An electron in a spherical shell with a metal core: local-energy bounds

In effective atomic units, H = −½∇² − 0.25/(r² − 0.25) acts in the 3D continuum region 0.5 < r < 1.5, with ψ = 0 on both walls. The potential is the attraction to the electron's image in a grounded metal core. Bound E, the lowest level with ℓ = 1, from both sides. Levels are counted within that sector.

Bounds are rounded outwards (lower ones down, upper ones up). Gaps come from the printed numbers.

Put r = 0.5 + x and write the radial function as f(x)/r. On 0 < x < 1,
  Hf = [−(2x + 10x² + 16x³ + 8x⁴)f″ − (1 − 12x − 12x²)f]/(4x + 20x² + 32x³ + 16x⁴).
The boundary conditions are f(0) = 0 and f(1) = 0. If f > 0 inside, E lies between the extremes of the local energy e = Hf/f (Barta). For e to stay finite, f needs f″(0) = −½f′(0) and f″(1) = 0.

For f = a₀ + a₁x + a₂x² + a₃x³ + a₄x⁴ that means a₀ = 0, a₁ + 4a₂ = 0, a₀ + a₁ + a₂ + a₃ + a₄ = 0 and a₂ + 3a₃ + 6a₄ = 0, so f = 12x − 3x² − 19x³ + 10x⁴ = x(1 − x)(12 + 9x − 10x²). Then e = (435 + 1558x + 1956x² + 840x³)/(48 + 276x + 524x² + 280x³ − 176x⁴ − 160x⁵), which is least near x = 0.65 and greatest at x = 0, so 5.26 ≤ E ≤ 9.0625.

Degree 5 allows:
  f = x(1 − x)(4 + 3x − 2x² − x³) = 4x − x² − 5x³ + x⁴ + x⁵,
  f′ = 4 − 2x − 15x² + 4x³ + 5x⁴,
  f″ = −2 − 30x + 12x² + 20x³,
  (4x + 20x² + 32x³ + 16x⁴)·Hf = 129x² + 349x³ + 263x⁴ − 201x⁵ − 392x⁶ − 148x⁷,
  e = (129 + 478x + 741x² + 540x³ + 148x⁴)/(16 + 92x + 180x² + 116x³ − 36x⁴ − 64x⁵ − 16x⁶).
Expand both polynomials in x^j(1 − x)^(6 − j):
j | numerator | denominator | ratio
0 | 129 | 16 | 8.06
1 | 1252 | 188 | 6.66
2 | 5066 | 880 | 5.76
3 | 10864 | 2076 | 5.23
4 | 12929 | 2552 | 5.07
5 | 8044 | 1488 | 5.41
6 | 2036 | 288 | 7.07
The denominators are positive, so f has no other zero and e is a weighted mean of the ratios. Rows 4 and 0, rounded outwards, prove 5.06 ≤ E ≤ 8.07.

Degree 7 does better:
  f = x(1 − x)(4 + 3x + x² − 8x³ + 5x⁴ − x⁵) = 4x − x² − 2x³ − 9x⁴ + 13x⁵ − 6x⁶ + x⁷,
  f′ = 4 − 2x − 6x² − 36x³ + 65x⁴ − 36x⁵ + 7x⁶,
  f″ = −2 − 12x − 108x² + 260x³ − 180x⁴ + 42x⁵,
  (4x + 20x² + 32x³ + 16x⁴)·Hf = 93x² + 406x³ + 741x⁴ − 561x⁵ − 1526x⁶ + 463x⁷ + 708x⁸ − 324x⁹,
  e = (93 + 499x + 1240x² + 679x³ − 847x⁴ − 384x⁵ + 324x⁶)/(16 + 92x + 192x² + 148x³ − 60x⁴ − 144x⁵ + 12x⁶ + 48x⁷ − 16x⁸).
Expand both polynomials in x^j(1 − x)^(8 − j):
j | numerator | denominator | ratio
0 | 93 | 16 | 5.813
1 | 1243 | 220 | 5.650
2 | 7337 | 1284 | 5.714
3 | 23806 | 4128 | 5.767
4 | 45123 | 7900 | 5.712
5 | 50491 | 9052 | 5.578
6 | 32563 | 5960 | 5.464
7 | 11180 | 2064 | 5.417
8 | 1604 | 288 | 5.569
Rows 7 and 0, rounded outwards, prove 5.416 ≤ E ≤ 5.813.

The next level in the sector is Δ ≈ 14.8 higher. Polynomials fitted to flatten e about a numerical solution's energy, checked exactly, give:
degree | lower | upper | gap/Δ | seconds
6 | 5.49 | 5.74 | 0.017 | 0.01
8 | 5.586 | 5.628 | 0.0028 | 0.01
10 | 5.6039 | 5.6083 | 3.0e-4 | 0.02
12 | 5.60582 | 5.60627 | 3.0e-5 | 0.02
15 | 5.606030 | 5.606044 | 9.5e-7 | 0.03

At E ≈ 5.606 the eigenfunction's series begins x − 0.25x² − 0.431x³ − 2.63x⁴ + 5.36x⁵, and f/4 begins x − 0.25x² − 0.5x³ − 2.25x⁴ + 3.25x⁵. The printed f of degree 7 has ⟨r⟩ ≈ 1.002, against 1.004 for the eigenfunction (both uncertified). Its bounds are 0.027 Δ apart, while its mean energy is only 2.5e-5 Δ above E (from unrounded values).

Local-energy bounds on the lowest level at four values of ℓ:
ℓ | lower | upper
0 | 4.488 | 4.489
1 | 5.606 | 5.607
2 | 7.766 | 7.767
3 | 10.843 | 10.844
So E lies above the lowest level of ℓ = 0, and below every level of ℓ = 2 and 3.